The one-dimensional soft-Coulomb model of H₅⁺

Four electrons on a continuous line repel by w(r) = 1/√(r² + 0.25), in atomic units. Fixed nuclei of charges 1, 1, 1, 1 and 1 at x = −5.75, −3.75, −1.25, 1.75 and 5.75 attract each with v(x) = −1/√((x + 5.75)² + 0.25) − 1/√((x + 3.75)² + 0.25) − 1/√((x + 1.25)² + 0.25) − 1/√((x − 1.75)² + 0.25) − 1/√((x − 5.75)² + 0.25). E is the lowest singlet, and E′ the second singlet. Nuclear repulsion is not included.

Bounds, including those on v and orbital energies, are rounded outwards (lower ones down, upper ones up). Gaps come from the printed numbers.

Cutting the line at ±12 with Neumann conditions can only lower E, and v ≥ −0.503 outside. With one, two, three or four electrons out there, their repulsion dropped and the rest bounded as below, the energy is at least −6.111 − 0.503 = −6.614, −4.533 − 2 × 0.503 = −5.539, −2.530 − 3 × 0.503 = −4.039 or −4 × 0.503 = −2.012. So a lower bound for |x| < 12 holds on the whole line, up to −6.614.

At the nuclei, v(−5.75) = −2 − 1/√4.25 − 1/√20.5 − 1/√56.5 − 1/√132.5 = −2.926, v(−3.75) = −1/√4.25 − 2 − 1/√6.5 − 1/√30.5 − 1/√90.5 = −3.163, v(−1.25) = −1/√20.5 − 1/√6.5 − 2 − 1/√9.25 − 1/√49.25 = −3.084, v(1.75) = −1/√56.5 − 1/√30.5 − 1/√9.25 − 2 − 1/√16.25 = −2.891 and v(5.75) = −1/√132.5 − 1/√90.5 − 1/√49.25 − 1/√16.25 − 2 = −2.583. Inside the cuts, orbitals 1 to 5 have energies of at least −2.530, −2.300, −2.086, −1.904, −1.776. Dropping w gives E ≥ −2 × 2.530 − 2 × 2.300 = −9.660.

A preliminary trial state gives E ≤ −7.35. Bazley's inequality w ≥ P[P(w + c)⁻¹P]⁻¹P − c holds for any projection P and shift c > 0. If P keeps the orbital products with energy under the cutoff −7.35 + 6c, all others stay at or above −7.35, and a finite matrix gives the bound. Projected singly, the pairs in the orbitals (1,1,2,2), even or odd under exchange, would trade means for harmonic means:
pair | number | ⟨w⟩ | 1/⟨1/(w + 0.1)⟩ − 0.1
(1,1) even | 1 | 0.901 | 0.638
(1,2) odd | 3 | 0.585 − 0.223 ≈ 0.362 | 0.311
(1,2) even | 1 | 0.585 + 0.223 ≈ 0.808 | 0.533
(2,2) even | 1 | 0.747 | 0.438
First order is about −9.660 + 0.901 + 3 × 0.362 + 0.808 + 0.747 ≈ −6.118. The cutoff −6.75 keeps 320 singlets and gives −7.396. The best trial state's main configurations in the first eight orbitals have these uncertified weights.
orbitals | energy | in that matrix's lowest state | in the best trial state
(1,1,3,5) | −2 × 2.530 − 2.086 − 1.776 = −8.922 | 0.3899 | 0.3869
(1,1,2,5) | −2 × 2.530 − 2.300 − 1.776 = −9.136 | 0.2855 | 0.2604
(2,2,3,5) | −2 × 2.300 − 2.086 − 1.776 = −8.462 | 0.0765 | 0.0861
(1,3,4,5) | −2.530 − 2.086 − 1.904 − 1.776 = −8.296 | 0.0651 | 0.0719
(1,2,4,5) | −2.530 − 2.300 − 1.904 − 1.776 = −8.510 | 0.0383 | 0.0387
(1,1,4,5) | −2 × 2.530 − 1.904 − 1.776 = −8.740 | 0.0277 | 0.0287
(2,3,3,5) | −2.300 − 2 × 2.086 − 1.776 = −8.248 | 0.0131 | 0.0148
all others | – | 0.1039 | 0.1125

Rayleigh–Ritz with walls at ±12 gives upper bounds, and gaps are relative to w's effect, 2.27.
c | cutoff | Neumann states | lower | upper | gap | time
0.1 | −6.75 | 320 | −7.396 | −7.383 | 0.57% | 0.20 s
0.3 | −5.55 | 1018 | −7.3903 | −7.3854 | 0.22% | 0.96 s
So −7.3903 ≤ E ≤ −7.3854. Removing electrons in turn (the least spin is lowest, by Lieb–Mattis) leaves H₅²⁺ in [−6.1083, −6.1068], costing 1.2771 to 1.2835, then H₅³⁺ in [−4.53251, −4.53249], costing 1.57429 to 1.57581, then H₅⁴⁺ in [−2.52919, −2.52918], costing 2.00330 to 2.00333.

The same method encloses the other state.
state | bound without w (inside the cuts) | main orbitals and weight | lower | upper | minus E
second singlet | −9.446 | (1,2,3,5), 43% | −7.3360 | −7.3327 | [0.0494, 0.0576]

Moving the five nuclei gives:
spacings | nuclear repulsion | that plus E | E′ − E
1, 1.5, 2, 3 | 3.7221 | [−5.437, −5.412] | [0.301, 0.357]
1.5, 2, 2.5, 3.5 | 2.8584 | [−5.254, −5.236] | [0.129, 0.159]
2, 2.5, 3, 4 | 2.32363 | [−5.0667, −5.0617] | [0.0494, 0.0576]
2.5, 3, 3.5, 4.5 | 1.9597 | [−4.9366, −4.9328] | [0.0143, 0.0216]
3.5, 4, 4.5, 5.5 | 1.4950 | [−4.79259, −4.79173] | [0.00069, 0.00276]
The total rises at each step outwards.